A sum of squares for two coupled anharmonic coordinates

(a) A particle in two dimensions has H = −∇² + V with V = 9x⁴ + x²y²/4 + 2y⁴ − 9xy² + y²/4 (ħ²/2m = 1). E₀ is its lowest energy. Enclose E₀ between a sum of squares and a Gaussian.
(b) As in (a), with V = 9x⁴ + x²y²/4 + 4y⁴ − 9xy² + y²/4.
(c) As in (a), with V = 9x⁴ + x²y²/4 + 9y⁴ − 9xy² + y²/4.

Bounds are rounded outwards (lower ones down, upper ones up). Gaps and percentages come from the rounded numbers as printed.

(a) For any real vector field W, H = ΣAᵢ†Aᵢ + U with Aᵢ = ∂ᵢ + Wᵢ and U = V + div W − |W|². So E₀ ≥ min U.

W = (x, 0) has div W = 1 and |W|² = x², so
  U = 9x⁴ + x²y²/4 + 2y⁴ − 9xy² − x² + y²/4 + 1
    = 9(x² − 7y²/24 − 1/12)² + (79/64)(y² − 16x/79 − 118/79)² + (11/2)(xy − 17y/22)² + (71/158)(x − 59/71)² + 19y²/88 − 151/71
and E₀ ≥ −151/71 > −2.13.

W = (3x/2 − 1, y/2) has div W = 2 and |W|² = 9x²/4 + y²/4 − 3x + 1, so
  U = 9x⁴ + x²y²/4 + 2y⁴ − 9xy² − 9x²/4 + 3x + 1
    = 9(x² − y²/6 − 5/18)² + (7/4)(y² − 17x/14 − 31/42)² + (13/4)(xy − 19y/26)² + (19/112)(x − 23/57)² + 3y²/208 − 77/114
and E₀ ≥ −77/114 > −0.68.

W = (3x − 4y²/3, y/3) has div W = 10/3 and |W|² = 16y⁴/9 − 8xy² + 9x² + y²/9, so
  U = 9x⁴ + x²y²/4 + 2y⁴/9 − xy² − 9x² + 5y²/36 + 10/3
    = 9(x² − y²/72 − 1/2)² + (127/576)(y² − 140/127)² + (1/2)(xy − y)² + 932/1143
and E₀ ≥ 932/1143 > 0.81.

Upper bound. Let ψ² be Gaussian with variances (α, β) and mean (x₀, 0), so that its kinetic energy is 1/(4α) + 1/(4β). Here ⟨V⟩ = 9x₀⁴ + 54x₀²α + 27α² + x₀²β/4 + αβ/4 + 6β² − 9x₀β + β/4. With α = 1/6, β = 1/3 and x₀ = 1/6, E₀ ≤ (3/2 + 3/4) + (145/144 + 7/432 + 2/3 − 1/2 + 1/12) = 761/216 < 3.53.

So 0.81 ≤ E₀ ≤ 3.53, a gap of 50% of the zero-point energy (5.41). Numerically (uncertified) E₀ ≈ 3.174. On the same scale the lower bounds −2.13, −0.68 and 0.81 miss it by 98%, 71% and 44%, and the upper by 6.6%.

(b) W = (x, y) has div W = 2 and |W|² = x² + y², so
  U = 9x⁴ + x²y²/4 + 4y⁴ − 9xy² − x² − 3y²/4 + 2
    = 9(x² − 5y²/24 − 5/18)² + (231/64)(y² − 160x/231 − 268/693)² + 4(xy − y/2)² + (524/231)(x − 335/786)² + 139/393
and E₀ ≥ 139/393 > 0.35.

W = (2x − 1/2, y) has div W = 3 and |W|² = 4x² + y² − 2x + 1/4, so
  U = 9x⁴ + x²y²/4 + 4y⁴ − 9xy² − 4x² − 3y²/4 + 2x + 11/4
    = 9(x² − 7y²/72 − 1/3)² + (2255/576)(y² − 288x/451 − 192/451)² + 2(xy − y)² + (182/451)(x − 29/182)² + 375/364
and E₀ ≥ 375/364 > 1.03.

W = (5x/2 − 7y²/4, y) has div W = 7/2 and |W|² = 49y⁴/16 − 35xy²/4 + 25x²/4 + y², so
  U = 9x⁴ + x²y²/4 + 15y⁴/16 − xy²/4 − 25x²/4 − 3y²/4 + 7/2
    = 9(x² − 13/36)² + (15/16)(y² − 2x/15 − 2/5)² + x²y²/4 + (7/30)(x − 3/14)² + 2183/1008
and E₀ ≥ 2183/1008 > 2.16.

Upper bound. Here ⟨V⟩ = 9x₀⁴ + 54x₀²α + 27α² + x₀²β/4 + αβ/4 + 12β² − 9x₀β + β/4. With α = 1/6, β = 1/4 and x₀ = 1/8, E₀ ≤ (3/2 + 1) + (3657/4096 + 35/3072 + 3/4 − 9/32 + 1/16) = 48359/12288 < 3.94.

So 2.16 ≤ E₀ ≤ 3.94, a gap of 42% of the zero-point energy (4.27). Numerically (uncertified) E₀ ≈ 3.732. On the same scale the lower bounds 0.35, 1.03 and 2.16 miss it by 79%, 63% and 37%, and the upper by 4.9%.

(c) W = (3x/2, 3y/2) has div W = 3 and |W|² = 9x²/4 + 9y²/4, so
  U = 9x⁴ + x²y²/4 + 9y⁴ − 9xy² − 9x²/4 − 2y² + 3
    = 9(x² − y²/9 − 1/4)² + (80/9)(y² − 117x/320 − 117/640)² + (9/4)(xy − 5y/9)² + (1359/1280)(x − 169/302)² + y²/18 + 273/151
and E₀ ≥ 273/151 > 1.80.

W = (2x − 1/2, 2y) has div W = 4 and |W|² = 4x² + 4y² − 2x + 1/4, so
  U = 9x⁴ + x²y²/4 + 9y⁴ − 9xy² − 4x² − 15y²/4 + 2x + 15/4
    = 9(x² − y²/24 − 1/3)² + (575/64)(y² − 256x/575 − 144/575)² + (xy − y/2)² + (126/575)(x − 1/126)² + y²/4 + 551/252
and E₀ ≥ 551/252 > 2.18.

W = (9x/4 − 2y², 7y/4) has div W = 4 and |W|² = 4y⁴ − 9xy² + 81x²/16 + 49y²/16, so
  U = 9x⁴ + x²y²/4 + 5y⁴ − 81x²/16 − 45y²/16 + 4
    = 9(x² − 9/32)² + 5(y² − 9/32)² + x²y²/4 + 1481/512
and E₀ ≥ 1481/512 > 2.89.

Upper bound. Here ⟨V⟩ = 9x₀⁴ + 54x₀²α + 27α² + x₀²β/4 + αβ/4 + 27β² − 9x₀β + β/4. With α = 1/6, β = 1/6 and x₀ = 0, E₀ ≤ (3/2 + 3/2) + (3/4 + 1/144 + 3/4 + 1/24) = 655/144 < 4.55.

So 2.89 ≤ E₀ ≤ 4.55, a gap of 37% of the zero-point energy (4.44). Numerically (uncertified) E₀ ≈ 4.347. On the same scale the lower bounds 1.80, 2.18 and 2.89 miss it by 57%, 49% and 33%, and the upper by 4.6%.